The anatomy of a DQG certificate for H₂BSiH₂⁻, (10e, 10o)

The model geometry is planar C2v, with these bond lengths in Å: B–Si 1.87; B–H1, B–H2 1.22; Si–H3, Si–H4 1.51. Angles: H1–B–Si 121°, H3–Si–B 127°. H is the Coulomb Hamiltonian of 10 electrons in the 10 natural orbitals of a ¹A₁ CASSCF/cc-pVDZ solution, with 7 inner orbitals (5 a₁, 1 b₁, 1 b₂) kept full. This finite model is defined by its integrals in double precision, and its lower bounds say nothing about the continuum.

Orbitals (C2v labels; main atomic weights):
1 (a₁): σ(B–H); H1/H2 1s 41%, B 2s 23%, B 2p 14%
2 (b₂): σ(B–H); H1/H2 1s 45%, B 2p 43%
3 (a₁): σ(Si–H); H3/H4 1s 43%, Si 3p 20%, Si 3s 13%
4 (b₂): σ(Si–H); H3/H4 1s 58%, Si 3p 30%
5 (b₁): π(B–Si); Si 3p 65%, B 2p 34%
6 (b₁): π*(B–Si); B 2p 61%, Si 3p 34%
7 (a₁): σ*(Si–H); H3/H4 1s 44%, Si 3s 32%
8 (a₁): σ*(B–H); H1/H2 1s 43%, B 2s 34%
9 (b₂): σ*(B–H, Si–H); H1/H2 1s 29%, Si 3p 25%, B 2p 21%
10 (b₂): σ*(B–H, Si–H); H 1s 36%, Si 3p 32%

The determinant Φ with occupations |2222200000⟩ lies at −315.8814 hartree. E is H's lowest singlet eigenvalue, in millihartree (mEh) from there, and −E will be called the correlation energy. Which spin and symmetry blocks of the D, Q and G conditions carry the lower bound, and which squares hold its slack?

Energy bounds are rounded outwards (lower ones down, upper ones up). The gaps and percentages that follow come from the printed numbers, except the channels' shares in Φ and Ψ, which are rounded to add up to 100%.

⟨H⟩ is linear in the one- and two-electron density matrices (the moments), so its minimum under conditions that every state obeys is a lower bound, here certified in interval arithmetic. The minimizing moments are called the optimum. With annihilators a, occupations n = a†a and their total N, ⟨B†B⟩ ≥ 0 for any linear combination B of monomials aa (D), a†a† (Q) or a†a (G). The moments are spin-invariant, and obey the sum rules ⟨X(N − 10)⟩ = ⟨XS_z⟩ = 0 for X = 1 or a†a. So the 10 electrons form 15 singlet and 30 triplet pairs, as do the 10 holes. The singlet operators are P(p,q) = (a_p↑a_q↓ + a_q↑a_p↓)/√2, P(p,p) = a_p↑a_p↓ and C(p,q) = (a†_p↑a_q↑ + a†_p↓a_q↓)/√2, and the triplets are represented by R(p,q) = a_p↑a_q↑ and M(p,q) = a†_p↑a_q↓. Each condition thus splits into a singlet and a triplet channel, which are matrices with a row for each operator.

Full CI (5,068 ¹A₁ functions) gives a state Ψ with the leading weights |2222200000⟩ 0.919, |2222020000⟩ 0.038, |2220202000⟩ 0.0038, |2211201010⟩ 0.0036, |2211201001⟩ 0.0026, |1122200110⟩ 0.0026 and occupations 1.982, 1.980, 1.980, 1.975, 1.916, 0.085, 0.027, 0.021, 0.019, 0.015. Ψ proves E ≤ −75.86 and is numerically exact, so a lower bound's gap to that is its own slack. DQG gives E ≥ −87.62 in 0.8 s, a gap of 11.76 mEh, or 16% of the correlation energy.

The multipliers found write H − L = Σ w B†B, with L the bound and w ≥ 0 in mEh, up to the sum rules and the spin average. So in Φ the squares add up to −L = 87.62 mEh. These are the largest, with the leading terms of each normalized B (all such details are uncertified).
block | terms of B that annihilate Φ | its other terms | w | ⟨B†B⟩ in Φ | product
G singlet A₁ | 0.58 C(1,8) − 0.48 C(2,10) + 0.46 C(2,9) + … | 0.07 C(8,1) − 0.06 C(2,2) + 0.06 C(9,2) − 0.06 C(1,1) − 0.05 C(10,2) + … | 748 | 0.016 | 12.0
G singlet A₁ | 0.36 C(9,10) − 0.34 C(8,8) + 0.31 C(7,7) + … | −0.26 C(2,2) + 0.25 C(4,4) − 0.20 C(1,1) + 0.17 C(3,3) + 0.08 C(6,5) + … | 1296 | 0.0076 | 9.85
G triplet A₁ | 0.66 M(3,7) + 0.45 M(4,10) + 0.41 M(4,9) + … | −0.07 M(7,3) − 0.06 M(9,4) − 0.05 M(10,4) − 0.04 M(6,5) + 0.03 M(7,1) + … | 721 | 0.013 | 9.37
G triplet B₂ | 0.70 M(4,7) + 0.43 M(3,10) + 0.38 M(3,9) + … | −0.09 M(7,4) − 0.04 M(9,3) − 0.04 M(10,3) − 0.02 M(7,2) + 0.02 M(10,1) + … | 671 | 0.011 | 7.38
That is 44% of the sum.

In Ψ they add up to the gap, and the bound would be exact if every B annihilated Ψ. These are the largest there.
block | terms of B that annihilate Φ | its other terms | w | ⟨B†B⟩ in Ψ | product
G singlet A₁ | 0.36 C(9,10) − 0.34 C(8,8) + 0.31 C(7,7) + … | −0.26 C(2,2) + 0.25 C(4,4) − 0.20 C(1,1) + 0.17 C(3,3) + 0.08 C(6,5) + … | 1296 | 0.00080 | 1.04
G singlet B₁ | 0.65 C(1,6) − 0.45 C(6,7) − 0.34 C(5,7) + … | 0.07 C(6,1) − 0.04 C(6,3) − 0.03 C(7,5) − 0.03 C(8,5) | 142 | 0.0054 | 0.767
G singlet B₁ | 0.74 C(1,5) − 0.39 C(5,7) − 0.32 C(3,6) + … | −0.04 C(6,3) − 0.03 C(7,5) + 0.02 C(8,5) | 100 | 0.0058 | 0.580
G singlet B₁ | 0.44 C(1,6) − 0.43 C(5,8) + 0.37 C(6,7) + … | 0.05 C(6,1) + 0.03 C(6,3) + 0.03 C(7,5) − 0.02 C(8,5) | 81.1 | 0.0060 | 0.487
That is 24% of the sum.

Each channel's share of those two sums, over all its squares before rounding, and the bound without it:
channel | rows | in Φ | in Ψ | E ≥ without it | factor on the gap
D singlet | 55 | 10% | 6% | −91.09 | ×1.30
D triplet | 45 | < 1% | 4% | −88.09 | ×1.04
Q singlet | 55 | 13% | 10% | −90.86 | ×1.28
Q triplet | 45 | < 1% | 3% | −87.95 | ×1.03
G singlet | 100 | 42% | 55% | −977 | ×76.6
G triplet | 100 | 35% | 22% | −97.5 | ×1.84

Without the G singlet, the optimum violates G, for example on orbitals 5 [π(B–Si)], 6 [π*(B–Si)] and 9, 10 [σ*(B–H, Si–H)]. Take B₁ = a†₆↓a₅↓, B₂ = a†₅↑a₆↑ and B₃ = a†₉↓a₁₀↓.
rounded mean of | Ψ | optimum
B₁†B₁ = n₅↓(1−n₆↓) = n₅↓ − n₅↓n₆↓ | 0.956 | 0.381
B₂†B₂ = (1−n₅↑)n₆↑ = n₆↑ − n₅↑n₆↑ | 0.041 | 0.231
B₃†B₃ = (1−n₉↓)n₁₀↓ = n₁₀↓ − n₉↓n₁₀↓ | 0.007 | 0.126
B₁†B₂ = a†₅↓a₆↓a†₅↑a₆↑ = a†₅↑a†₅↓a₆↓a₆↑ | −0.194 | −0.383
B₁†B₃ = a†₅↓a₆↓a†₉↓a₁₀↓ = a†₅↓a†₉↓a₁₀↓a₆↓ | 0.000 | −0.245
B₂†B₃ = a†₆↑a₅↑a†₉↓a₁₀↓ = a†₆↑a†₉↓a₁₀↓a₅↑ | 0.000 | −0.181
For B = B₁ + B₂ + B₃, the last column gives ⟨B†B⟩ = 0.381 + 0.231 + 0.126 − 2×0.383 − 2×0.245 − 2×0.181 = −0.880, against 0.616 in Ψ.

Without the G triplet, the optimum violates G, for example on orbitals 3 [σ(Si–H)], 5 [π(B–Si)], 6 [π*(B–Si)] and 7 [σ*(Si–H)]. Take B₁ = a†₆↑a₅↓, B₂ = a†₅↑a₆↓ and B₃ = a†₃↑a₇↓.
rounded mean of | Ψ | optimum
B₁†B₁ = n₅↓(1−n₆↑) = n₅↓ − n₅↓n₆↑ | 0.956 | 0.947
B₂†B₂ = (1−n₅↑)n₆↓ = n₆↓ − n₅↑n₆↓ | 0.041 | 0.042
B₃†B₃ = (1−n₃↑)n₇↓ = n₇↓ − n₃↑n₇↓ | 0.005 | 0.011
B₁†B₂ = a†₅↓a₆↑a†₅↑a₆↓ = −a†₅↑a†₅↓a₆↓a₆↑ | 0.194 | 0.197
B₁†B₃ = a†₅↓a₆↑a†₃↑a₇↓ = −a†₃↑a†₅↓a₇↓a₆↑ | 0.023 | 0.071
B₂†B₃ = a†₆↓a₅↑a†₃↑a₇↓ = −a†₃↑a†₆↓a₇↓a₅↑ | 0.007 | 0.003
For B = B₁ − 3B₂ − 3B₃, the last column gives ⟨B†B⟩ = 0.947 + 9×0.042 + 9×0.011 − 6×0.197 − 6×0.071 + 18×0.003 = −0.130, against 0.194 in Ψ.

Without the D singlet, the optimum violates D, for example on orbitals 5 [π(B–Si)], 6 [π*(B–Si)] and 7 [σ*(Si–H)]. Take B₁ = a₅↓a₅↑, B₂ = a₆↓a₆↑ and B₃ = a₇↓a₇↑.
rounded mean of | Ψ | optimum
B₁†B₁ = n₅↑n₅↓ | 0.955 | 0.944
B₂†B₂ = n₆↑n₆↓ | 0.040 | 0.047
B₃†B₃ = n₇↑n₇↓ | 0.008 | 0.008
B₁†B₂ = a†₅↑a†₅↓a₆↓a₆↑ | −0.194 | −0.201
B₁†B₃ = a†₅↑a†₅↓a₇↓a₇↑ | −0.009 | −0.053
B₂†B₃ = a†₆↑a†₆↓a₇↓a₇↑ | 0.003 | −0.008
For B = B₁ + 3B₂ + 3B₃, the last column gives ⟨B†B⟩ = 0.944 + 9×0.047 + 9×0.008 − 6×0.201 − 6×0.053 − 18×0.008 = −0.229, against 0.223 in Ψ.

Without the Q singlet, the optimum violates Q, for example on orbitals 4 [σ(Si–H)], 5 [π(B–Si)] and 6 [π*(B–Si)]. Take B₁ = a†₆↑a†₆↓, B₂ = a†₅↑a†₅↓ and B₃ = a†₄↑a†₄↓.
rounded mean of | Ψ | optimum
B₁†B₁ = (1−n₆↑)(1−n₆↓) = 1 − n₆↑ − n₆↓ + n₆↑n₆↓ | 0.955 | 0.946
B₂†B₂ = (1−n₅↑)(1−n₅↓) = 1 − n₅↑ − n₅↓ + n₅↑n₅↓ | 0.040 | 0.042
B₃†B₃ = (1−n₄↑)(1−n₄↓) = 1 − n₄↑ − n₄↓ + n₄↑n₄↓ | 0.006 | 0.009
B₁†B₂ = a₆↓a₆↑a†₅↑a†₅↓ = a†₅↑a†₅↓a₆↓a₆↑ | −0.194 | −0.197
B₁†B₃ = a₆↓a₆↑a†₄↑a†₄↓ = a†₄↑a†₄↓a₆↓a₆↑ | −0.002 | −0.015
B₂†B₃ = a₅↓a₅↑a†₄↑a†₄↓ = a†₄↑a†₄↓a₅↓a₅↑ | 0.001 | −0.020
For B = B₁ + 3B₂ + 3B₃, the last column gives ⟨B†B⟩ = 0.946 + 9×0.042 + 9×0.009 − 6×0.197 − 6×0.015 − 18×0.020 = −0.227, against 0.211 in Ψ.

Dropping a single symmetry block of G gives these lower bounds, and factors on the gap.
symmetry | rows | singlet | triplet
A₁ | 36 | −975 (×76.5) | −97.0 (×1.80)
A₂ | 16 | −87.73 (×1.01) | −87.64 (×1.00)
B₁ | 16 | −89.22 (×1.14) | −87.63 (×1.00)
B₂ | 32 | −95.10 (×1.64) | −90.63 (×1.26)